Raising a lower bound a few operators at a time: 9 electrons in 6 orbitals of ZnCl at 3.35 Å

ZnCl, with its nuclei 3.35 Å apart along z. We keep 9 electrons in 6 localized ROHF/def2-TZVP orbitals of the doublet, and freeze the other 38. Filled in the mean field: 1 = s(Cl), 2 = px(Cl), 3 = py(Cl), 4 = σ(Zn–Cl). Half filled: 5 = s(Zn). Empty: 6 = pz(Zn).

Let a_p and b_p remove an up and a down electron from orbital p, and E_pq = a_p†a_q + b_p†b_q. Then H = Σ h_pq E_pq + ½ Σ (pq|rs) (E_pq E_rs − δ_qr E_ps) is defined by these rounded integrals, with h_pq = h_qp and (pq|rs) = (qp|rs) = (rs|pq). Any others are set to zero. That can drop small repulsion integrals. With that and the rounding, this H is only a model of the active space. Energies are in millihartree.
h11 = −4277, h22 = −3582, h33 = −3582, h44 = −3327, h55 = −1799, h66 = −1837, h14 = −202, h15 = −67, h16 = 92, h45 = 582, h46 = 396, h56 = −421
(11|11) = 584, (11|22) = 510, (11|33) = 510, (11|44) = 429, (11|55) = 178, (11|66) = 206, (22|22) = 504, (22|33) = 449, (22|44) = 399, (22|55) = 175, (22|66) = 206, (33|33) = 504, (33|44) = 399, (33|55) = 175, (33|66) = 206, (44|44) = 425, (44|55) = 212, (44|66) = 249, (55|55) = 314, (55|66) = 266, (66|66) = 275
(12|12) = 106, (13|13) = 106, (14|14) = 71, (15|15) = 15, (16|16) = 13, (23|23) = 27, (24|24) = 26, (25|25) = 4, (26|26) = 4, (34|34) = 26, (35|35) = 4, (36|36) = 4, (45|45) = 50, (46|46) = 42, (56|56) = 48
(11|14) = −18, (11|15) = 31, (11|45) = −110, (11|46) = −82, (11|56) = 63, (22|14) = 17, (22|15) = 13, (22|16) = −13, (22|45) = −92, (22|46) = −64, (22|56) = 57, (33|14) = 17, (33|15) = 13, (33|16) = −13, (33|45) = −92, (33|46) = −64, (33|56) = 57, (44|14) = 45, (44|15) = −5, (44|16) = −22, (44|45) = −79, (44|46) = −45, (44|56) = 60, (55|14) = 10, (55|15) = −12, (55|16) = −6, (55|45) = 38, (55|46) = 13, (55|56) = −22, (66|14) = 21, (66|15) = −13, (66|16) = −12, (66|45) = 17, (66|46) = 24, (66|56) = 12
(12|24) = 17, (12|26) = −5, (13|34) = 17, (13|36) = −5, (14|15) = −31, (14|16) = −29, (14|45) = −6, (14|46) = −2, (14|56) = 5, (15|16) = 12, (15|45) = −7, (15|46) = −6, (15|56) = 2, (16|45) = 3, (16|56) = −5, (24|25) = −9, (24|26) = −8, (25|26) = 3, (34|35) = −9, (34|36) = −8, (35|36) = 3, (45|46) = 35, (45|56) = −21, (46|56) = 4

E₀ is the lowest energy of this finite-basis H for 9 electrons with total spin 1/2. ⟨H⟩ is linear in the moments γ_pq = ⟨E_pq⟩ and Γ(pq|rs) = ⟨E_pq E_rs⟩ − δ_qr γ_ps, the spin-free one- and two-electron reduced density matrices (RDMs). As H is real, we can take the state to be real, with γ_pq = γ_qp and Γ(pq|rs) = Γ(rs|pq) = Γ(qp|sr). Minimizing ⟨H⟩ over all values of the moments that meet a chosen set of necessary conditions is a semidefinite program, and gives a lower bound (the variational 2-RDM method, or bootstrap).

Our operators are the excitations E_pq, the triplet excitations M_pq = √6 b_p†a_q, the singlet pairs S_pq = b_q a_p + b_p a_q, the triplet pairs T_pq = √6 a_q a_p, the hole pairs S† and T†, and c_p = √2 a_p and c†. The square roots only clear fractions. Averaging a state over all directions of its spin leaves γ and Γ unchanged, so we always do so, for trial states too. Then γ and Γ determine the averages of our operators' products. Normal ordering gives
⟨S_pq†S_rs⟩ = Γ(pr|qs) + Γ(ps|qr)
⟨T_pq†T_rs⟩ = Γ(pr|qs) − Γ(ps|qr)
For holes, add 2δ_pq w_rs + 2δ_rs w_pq − δ_ps w_rq − δ_rq w_ps to each Γ(pq|rs), where w = δ − γ.

The N-representability conditions that we impose are:
- Sum rules, two for the number of electrons and one for the total spin: Σ γ_pp = 9, Σ_r Γ(pq|rr) = 8γ_pq and Σ Γ(pq|qp) = −24.
- Box bounds: 0 ≤ γ_pp ≤ 2, 0 ≤ Γ(pp|qq) ≤ 4, and any other γ is within ±1 and Γ within ±2.
- ⟨A†A⟩ ≥ 0 for each single operator A above.
- The square O†O has ⟨O†O⟩ ≥ 0 for every real combination O of the operators in a chosen basis, so that their moment matrix ⟨A†B⟩ is positive semidefinite. It has a block for each type of operator, and the constant 1 counts as type E. Complete blocks give the P (S, T), Q (S†, T†) and G (E, M) conditions.

This H is small enough to diagonalize, so we do that first. To make a trial state, we take the main kets of the exact lowest state, and optimize and round their amplitudes. This trial state, which we don't normalize, gives an upper bound. In its kets, pq creates the singlet pair a_p†b_q† + a_q†b_p†, pp creates a_p†b_p†, and a lone p creates a_p†.
ψ = 200|11 22 33 44 5⟩ − 31|11 22 33 55 4⟩ − 18|11 22 33 56 4⟩ − 17|11 22 33 66 5⟩ + 16|11 22 33 55 6⟩ + 6|22 33 44 55 1⟩ + 5|11 22 33 66 4⟩ + 3|22 33 44 56 1⟩ − 2|14 22 33 66 5⟩ − 2|22 33 44 66 1⟩ − 2|22 33 46 55 1⟩ + |14 22 33 55 6⟩ + |22 33 44 55 6⟩ − |22 33 44 66 5⟩
Its energy is U ≈ −17860.406, and its correlation energy, counted from its first ket, is 9.4. The orbitals hold 2.00, 2.00, 2.00, 1.94, 1.03 and 0.04 electrons, each rounded separately. By the gap we mean U minus the lower bound, and by a gain or loss a rise or fall of the lower bound. We also solve with complete blocks beforehand, and use that bound and E₀ to judge our progress and decide when to stop.

We start from 73 operators, and add 13 by a quick search that, after each solve, takes the candidate with the highest estimated gain per operator. That gives this basis:
Complete blocks: E, M
Block S: S46, S55, S56, S66
Block S†: S11†, S22†, S33†, S44†, S45†, S46†, S55†, S56†, S66†
The bound is then −17869.48.

At each step we look for single operators or small groups that would rule out the current minimizer, and shortlist them, mainly by cheap estimates that use ψ. We try each candidate by solving again, and keep the one that raises the bound most per operator. Those that we show or work through are picked afterwards: the winner, and a sample that favours large gains and violations. Choices are made before rounding, and ties or very near ties are broken arbitrarily. Gains, losses and computed bounds follow from the rounded gaps, so a very small gain or loss shows as zero. Moments, matrix entries, weights and other diagnostics are each rounded from unrounded values, so they can disagree in the last digits, or show as zero when small. Numbers are computed in floating point unless they are called proved. Proved bounds are rounded outwards, and the windows between them come from the printed numbers, as do percentages. By the minimizer we mean the optimal moments, taken near their analytic centre if they aren't unique.

The dual solution is a certificate: it writes ⟨H⟩ as the bound plus nonnegative terms, such as weighted squares. A term's slack is its value in ψ, so the slacks add up to the gap and show where the bound, or ψ, falls short. In a tight certificate, an operator's square can therefore have a large weight only if the operator nearly annihilates ψ. A certificate's split into squares isn't unique, so squares that we quote in different places can come from different splits.

Step 1. The gap is 9.07. We try 17 candidates.
Slack in each block or other part of the certificate, leaving out any that rounds to zero: single operators 0.1, E 3.1, M 1.6, S 0.5, S† 3.8.
Terms with most slack, taking at most one from each block: the square of S55† + 0.95 S45† + 0.24 S44† + 0.19 S66† + … with weight 40 has 3.8; the square of E66 + 0.91 E55 + 0.73 E46 − 2.1 + … with weight 84 has 2.6; the square of M11 − 0.95 M45 + 0.88 M66 + 0.86 M14 + … with weight 5.8 has 1.2.
As a check, we then solve for each operator not yet in block S, with these gains: S11 → 0.00; S12 → 0.00; S13 → 0.00; S14 → 0.00; S15 → 0.02; S16 → 0.04; S22 → 0.00; S23 → 0.00; S24 → 0.00; S25 → 0.00; S26 → 0.00; S33 → 0.00; S34 → 0.00; S35 → 0.00; S36 → 0.00; S44 → 0.48; S45 → 0.44.
And for each not yet in block S†: S12† → 0.00; S13† → 0.00; S14† → 0.41; S15† → 0.31; S16† → 0.06; S23† → 0.00; S24† → 0.00; S25† → 0.00; S26† → 0.00; S34† → 0.00; S35† → 0.00; S36† → 0.00.
The best of these is also the best of our candidates. We keep S44, which takes a singlet pair from σ(Zn–Cl). To see why S66 and S44 go together, note that S66|11 22 33 66 5⟩ = S44|11 22 33 44 5⟩. These kets have amplitudes −17 and 200 in ψ, so they cancel in S66 + 0.085 S44. Its square averages to 0.0036 in ψ, against 0.031 for S66 alone. The new certificate has S44 in the square of S56 + 0.89 S46 + 0.53 S66 + 0.09 S44 + …, with weight 19.

If a square averages to −v at the minimizer, forcing it up to zero should raise the bound by about kv²/2, where k is its stiffness. A new operator often gains more than that, since it allows other squares too. One extra solve gives the stiffness of every square: 1/k = gᵀ(∇²Φ)⁻¹g, where g is the gradient of that average with respect to the independent moments, and Φ = −μ Σ log det is the interior-point solver's barrier, summed over the blocks and scalar inequalities, at the central path's point with μ = gap/200.

Step 2. The gap is 8.59. We try 16 candidates, and show 10.
(a) The minimizer has Γ(22|44) = 3.48 (3.87 in ψ) and Γ(24|42) = −1.74 (−1.94 in ψ; coefficient 26 in ⟨H⟩, counting every term with this moment). For A = T24† and B = T26†,
⟨A†A⟩ = 6 − 3γ22 − 3γ44 + Γ(22|44) − Γ(24|42) = 0
⟨A†B⟩ = −3γ46 + Γ(22|46) − Γ(24|62) = 0.052, ⟨B†B⟩ = 6 − 3γ22 − 3γ66 + Γ(22|66) − Γ(26|62) = 0.26
So O = A − 0.2B has ⟨O†O⟩ = −0.010, against 0 in ψ.
Adding T24† and T26† would give the enlarged matrix the lowest eigenvalue −0.010, whose eigenvector's square has stiffness 1400, which suggests a gain of 0.07. They gain 0.09.
(b) The minimizer has Γ(22|22) = 1.81 (2.00 in ψ) and γ55 = 1.22 (1.03 in ψ). For A = S15† and B = S22†,
⟨A†A⟩ = 2 − γ11 − γ55 + Γ(11|55) + Γ(15|51) = 0.000
⟨A†B⟩ = 2Γ(12|52) = −0.011, ⟨B†B⟩ = 4 − 4γ22 + 2Γ(22|22) = 0.000
So O = A + B has ⟨O†O⟩ = −0.022, against 0.0004 in ψ.
Adding S15† would give eigenvalue −0.025 and stiffness 550, so we expect 0.17. It gains 0.29.
(c) The minimizer has Γ(56|56) = −0.16 (−0.01 in ψ; coefficient 48 in ⟨H⟩) and Γ(55|56) = 0.15 (0.03 in ψ; coefficient −44 in ⟨H⟩). For A = S66, B = S56, C = S55 and D = S45,
⟨A†A⟩ = 2Γ(66|66) = 0.191
⟨A†B⟩ = 2Γ(56|66) = −0.055, ⟨B†B⟩ = Γ(55|66) + Γ(56|65) = 0.122
⟨A†C⟩ = 2Γ(56|56) = −0.326, ⟨B†C⟩ = 2Γ(55|56) = 0.290, ⟨C†C⟩ = 2Γ(55|55) = 0.94
⟨A†D⟩ = 2Γ(46|56) = −0.309, ⟨B†D⟩ = Γ(45|56) + Γ(46|55) = 0.020, ⟨C†D⟩ = 2Γ(45|55) = 0.04, ⟨D†D⟩ = Γ(44|55) + Γ(45|54) = 1.13
So O = A − 0.7B + 0.5C + 0.3D has ⟨O†O⟩ = −0.046, against 0.081 in ψ.
Adding S45 would give eigenvalue −0.039 and stiffness 530, so we expect 0.40. It gains 0.54.
Gains from other candidates: S15 → 0.04; S12† and S25† → 0.06; S14† → 0.34; S24† and S25† → 0.13; S24†, S25† and S26† → 0.17; S24† and S26† → 0.14; T45, T46 and T56 → 0.38.
We keep S45, which takes a singlet pair from σ(Zn–Cl) and s(Zn). Note that S56|11 22 33 56 4⟩ = −2 S45|11 22 33 44 5⟩. These kets have amplitudes −18 and 200 in ψ, so they cancel in S56 − 0.18 S45. Its square averages to 0.017 in ψ, against 0.045 for S56 alone. The new certificate has S45 in the square of S56 − 0.92 S66 − 0.57 S55 − 0.18 S45 + …, with weight 12.

Step 3. The gap is 8.05. We try 15 candidates, and show 6.
The minimizer has Γ(22|44) = 3.47 (3.87 in ψ) and Γ(24|52) = 0.03 (−0.15 in ψ; coefficient −18 in ⟨H⟩). For A = S24†, B = S25† and C = S26†,
⟨A†A⟩ = 2 − γ22 − γ44 + Γ(22|44) + Γ(24|42) = 0
⟨A†B⟩ = −γ45 + Γ(22|45) + Γ(24|52) = 0.11, ⟨B†B⟩ = 2 − γ22 − γ55 + Γ(22|55) + Γ(25|52) = 0
⟨A†C⟩ = −γ46 + Γ(22|46) + Γ(24|62) = 0.05, ⟨B†C⟩ = −γ56 + Γ(22|56) + Γ(25|62) = −0.03, ⟨C†C⟩ = 2 − γ22 − γ66 + Γ(22|66) + Γ(26|62) = 0.08
So O = A − B − 0.4C has ⟨O†O⟩ = −0.27, against 0 in ψ.
Adding S24†, S25† and S26† would give eigenvalue −0.13 and stiffness 77, so we expect 0.65. They gain 0.18, though none of them helps alone.
Other candidates:
add | lowest eigenvector of the enlarged matrix | eigenvalue −v | eigenvector's square in ψ | k | kv²/2 | gain
S15 | 0.9 S66 + 0.3 S46 + 0.3 S55 − 0.05 S15 + … | −0.0030 | 0.036 | 3000 | 0.01 | 0.04
S14† | 0.7 S14† + 0.4 S22† + 0.4 S33† − 0.3 S55† + … | −0.023 | 0.0032 | 390 | 0.10 | 0.36
S15† | 0.7 S15† − 0.4 S55† + 0.3 S22† + 0.3 S33† + … | −0.026 | 0.0077 | 580 | 0.20 | 0.34
S24†, S26† | 0.9 S24† − 0.4 S26† | −0.023 | 0 | 650 | 0.17 | 0.15
T24†, T26† | T24† − 0.2 T26† | −0.011 | 0 | 1300 | 0.08 | 0.09
We keep S14†, which puts a singlet pair into s(Cl) and σ(Zn–Cl). Since S14† puts an electron into the nearly full s(Cl), it nearly annihilates ψ, and its square averages to only 0.0008 there. The new certificate has S14† in the square of S14† + 0.13 S44† − 0.09 S11† + 0.06 S22† + …, with weight 145, and its cross terms with S14† supply 76 of the coefficient 90 of Γ(14|44) in ⟨H⟩.

Step 4. The gap is 7.69. We try 14 candidates, and show 7.
Gains from some candidates: S13† and S35† → 0.01; S15† → 0.30; S34† and S35† → 0.04; S34†, S35† and S36† → 0.05; S34† and S36† → 0.04; T45, T46 and T56 → 0.43; T34† and T36† → 0.03.
A larger group can help where its members can't. So when progress is slow, we may also add many of a block's operators at once, and repeatedly drop those that the certificate needs least. Of the groups along the way that are small enough for one step (never over 14) and keep over 15% of the gain that the pruning starts with, we take the one that gains most per operator. Blocks that are hardly violated or lack fewer than four operators are left out. A dash means that the operators added gain too little to be worth pruning, or that pruning left no such group.
block | lowest eigenvalue if complete | missing operators | gain from all | group left by pruning | its gain | per operator
S | −0.0028 | 15 | 0.06 | – | – | –
S† | −0.13 | 11 | 5.03 | S24†, S26†, S34†, S36† | 2.12 | 0.53
T | −0.058 | 15 | 0.47 | – | – | –
T† | −0.031 | 15 | 1.24 | T24†, T25†, T26†, T34†, T35†, T36† | 0.96 | 0.16
We keep S24†, S26†, S34† and S36†.

Step 5. The gap is 5.57. We try 18 candidates, and show 8.
Slack by part: E 1.7, M 1.3, S 0.6, S† 2.0.
The minimizer has Γ(33|44) = 3.56 (3.87 in ψ) and γ46 = −0.04 (0.07 in ψ; coefficient 792 in ⟨H⟩). For A = T34† and B = T36†,
⟨A†A⟩ = 6 − 3γ33 − 3γ44 + Γ(33|44) − Γ(34|43) = 0
⟨A†B⟩ = −3γ46 + Γ(33|46) − Γ(34|63) = 0.050, ⟨B†B⟩ = 6 − 3γ33 − 3γ66 + Γ(33|66) − Γ(36|63) = 0.18
So O = A − 0.3B has ⟨O†O⟩ = −0.014, against 0 in ψ.
Adding T34† and T36† would give eigenvalue −0.013 and stiffness 1100, so we expect 0.09. They gain 0.04.
Other candidates:
add | eigenvector | −v | in ψ | k | kv²/2 | gain
S15 | 0.8 S66 + 0.4 S55 − 0.3 S56 − 0.04 S15 + … | −0.0015 | 0.025 | 4700 | 0.01 | 0.02
S15† | 0.7 S15† − 0.6 S44† − 0.3 S55† + 0.1 S46† + … | −0.010 | 0.0071 | 1500 | 0.08 | 0.25
S25† | 0.7 S25† − 0.7 S24† + 0.2 S26† | −0.10 | 0 | 81 | 0.41 | 0.07
S35† | 0.7 S35† − 0.7 S34† + 0.2 S36† | −0.10 | 0 | 81 | 0.41 | 0.07
T45, T46, T56 | 0.9 T56 + 0.5 T46 − 0.09 T45 | −0.035 | 0.062 | 330 | 0.20 | 0.17
T46, T56 | 0.9 T56 + 0.5 T46 | −0.0078 | 0.050 | 290 | 0.01 | 0.01
T24†, T26† | T24† − 0.2 T26† | −0.013 | 0 | 1100 | 0.09 | 0.04
We keep S15†, which puts a singlet pair into s(Cl) and s(Zn). Since S15† puts an electron into the nearly full s(Cl), it nearly annihilates ψ, and its square averages to only 0.0004 there. The new certificate has S15† in the square of S14† + 0.61 S44† − 0.59 S15† − 0.22 S45† + …, with weight 88, and its cross terms with S15† supply −104 of the coefficient −220 of Γ(11|45) in ⟨H⟩.

Step 6. The gap is 5.32. We try 31 candidates, and show 5.
Terms with most slack: the square of S55† + 0.92 S45† + 0.24 S44† + 0.15 S66† + … with weight 38 has 2.0; the square of E66 + 0.93 E55 + 0.68 E44 − 3.38 + … with weight 82 has 1.4; the square of S46 + 0.87 S56 + 0.84 S66 + 0.11 S44 + … with weight 13 has 0.6.
Gains from some candidates: S16 → 0.06; S25† → 0.00; S35† → 0.00; T45, T46 and T56 → 0.16; T16† and T46† → 0.02.
We again try pruning whole blocks.
block | lowest eigenvalue if complete | missing operators | gain from all | group left by pruning | its gain | per operator
S | −0.0020 | 15 | 0.11 | – | – | –
S† | −0.10 | 6 | 2.66 | S12†, S13†, S16†, S25†, S35† | 2.66 | 0.53
T | −0.041 | 15 | 0.19 | T45, T46, T56 | 0.16 | 0.053
T† | −0.019 | 15 | 1.12 | T24†, T26†, T34†, T36† | 0.92 | 0.23
We keep S12†, S13†, S16†, S25† and S35†.

Step 7. The gap is 2.655. We try 23 candidates, and show 7.
Slack by part: single operators 0.02, E 0.76, M 0.45, S 0.34, S† 1.09.
Gains from some candidates: S16 → 0.043; T13† and T34† → 0.000; T13† and T35† → 0.000; T13† and T36† → 0.000; T24† and T25† → 0.002; T34† and T35† → 0.002; T34† and T36† → 0.002.
We again try pruning whole blocks.
block | lowest eigenvalue if complete | missing operators | gain from all | group left by pruning | its gain | per operator
S | −0.0016 | 15 | 0.079 | – | – | –
T† | −0.033 | 15 | 1.597 | T24†, T25†, T34†, T35† | 1.354 | 0.339
We keep T24†, T25†, T34† and T35†.

With 17 operators added, the bound is −17861.707 and the gap is 1.301. We stop here, because little is left to gain in this way.

To judge what completing one block would gain, we can add up kv²/2 over the negative eigenvectors that it would have at the last minimizer:
block | lowest eigenvalue | Σ kv²/2 | gain
S | −0.00094 | 0.001 | 0.031
S† | 0 | 0 | 0.000
T | 0.016 | 0 | 0.000
T† | −0.0019 | 0.018 | 0.243
Completing every block, which gives all of P, Q and G, would leave a gap of 0.980. Adding the T1 and T2 conditions as well, ⟨O†O + OO†⟩ ≥ 0 for every cubic O, would leave 0.132.

To see which of the first 6 choices still matter, we take each out of the final basis in turn:
operators | gain when added | loss if removed now
S44 | 0.48 | 0.003
S45 | 0.54 | 0.371
S14† | 0.36 | 0.517
S24†, S26†, S34†, S36† | 2.12 | 4.46
S15† | 0.25 | 0.076
S12†, S13†, S16†, S25†, S35† | 2.66 | 3.81

A cheaper search takes the candidate with the highest score per operator at each step, without trying the others. Let −v be the lowest eigenvalue that the candidate's block would have at the minimizer, and s the average in ψ of that eigenvector's square. To offset the factors √6, we divide the violations in blocks M, T and T† by 3 before comparing them. From the same start, each score picks up to 13 operators, and stops sooner if it finds no candidate that fits. These are its picks, and the gap after each:
By the violation v: S34† and S35† → 8.93; S24† and S25† → 5.92; S45 → 5.15; S14† → 4.47; S26† → 4.40; S36† → 3.14; S44 → 2.870; S15† → 2.746; T24† and T25† → 2.722; S13† → 2.670.
By the relative violation v/(v + s): S14† → 8.66; S44 → 8.25; S13† and S35† → 8.23; S34† → 8.21; S36† → 8.21; S12† and S25† → 7.07; S24† → 4.91; S26† → 3.79; S15† → 3.66; S45 → 2.672; S16† → 2.655.
By their product v²/(v + s): S34† and S35† → 8.93; S24† and S25† → 5.92; S14† → 5.30; S26† → 5.23; S36† → 4.10; S45 → 3.14; S44 → 2.870; T24† and T25† → 2.821; T34† and T35† → 1.604.
By the estimate kv²/2, capped at gap × v/(v + s): S34† and S35† → 8.93; S24† and S25† → 5.92; S45 → 5.15; S44 → 4.73; S14† → 4.10; S26† → 4.02; S36† → 2.870; T24† and T25† → 2.821; T34† and T35† → 1.604.
The search above, which also added many operators at once and pruned them, left 2.655 after 13 operators.

The sum-of-squares certificate for the conditions that we chose, rounded to rational numbers and verified in exact arithmetic, proves E₀ ≥ −17861.707. These are some of its main squares:
weight | operator | slack
99 | E14 + 0.43 E44 + 0.35 E15 − 1.11 + … | 0.04
71 | S56 − 0.42 S55 + 0.35 S46 − 0.29 S66 + … | 0.04
61 | M14 + 0.33 M15 − 0.25 M46 + 0.2 M44 + … | 0.13
58 | E46 − 0.95 E15 + 0.85 E55 − 2.6 + … | 0.10
57 | S45† + 0.85 S16† − 0.8 S44† + 0.58 S46† + … | 0.05
43 | M15 + 0.63 M46 + 0.29 M45 − 0.24 M11 + … | 0.39

With the trial state, we have proved −17861.707 ≤ E₀ ≤ −17860.405, a window of 1.302, or 14% of ψ's correlation energy. Our earlier diagonalization gave E₀ ≈ −17860.537, so the lower bound is off by 1.170 and the upper by 0.132.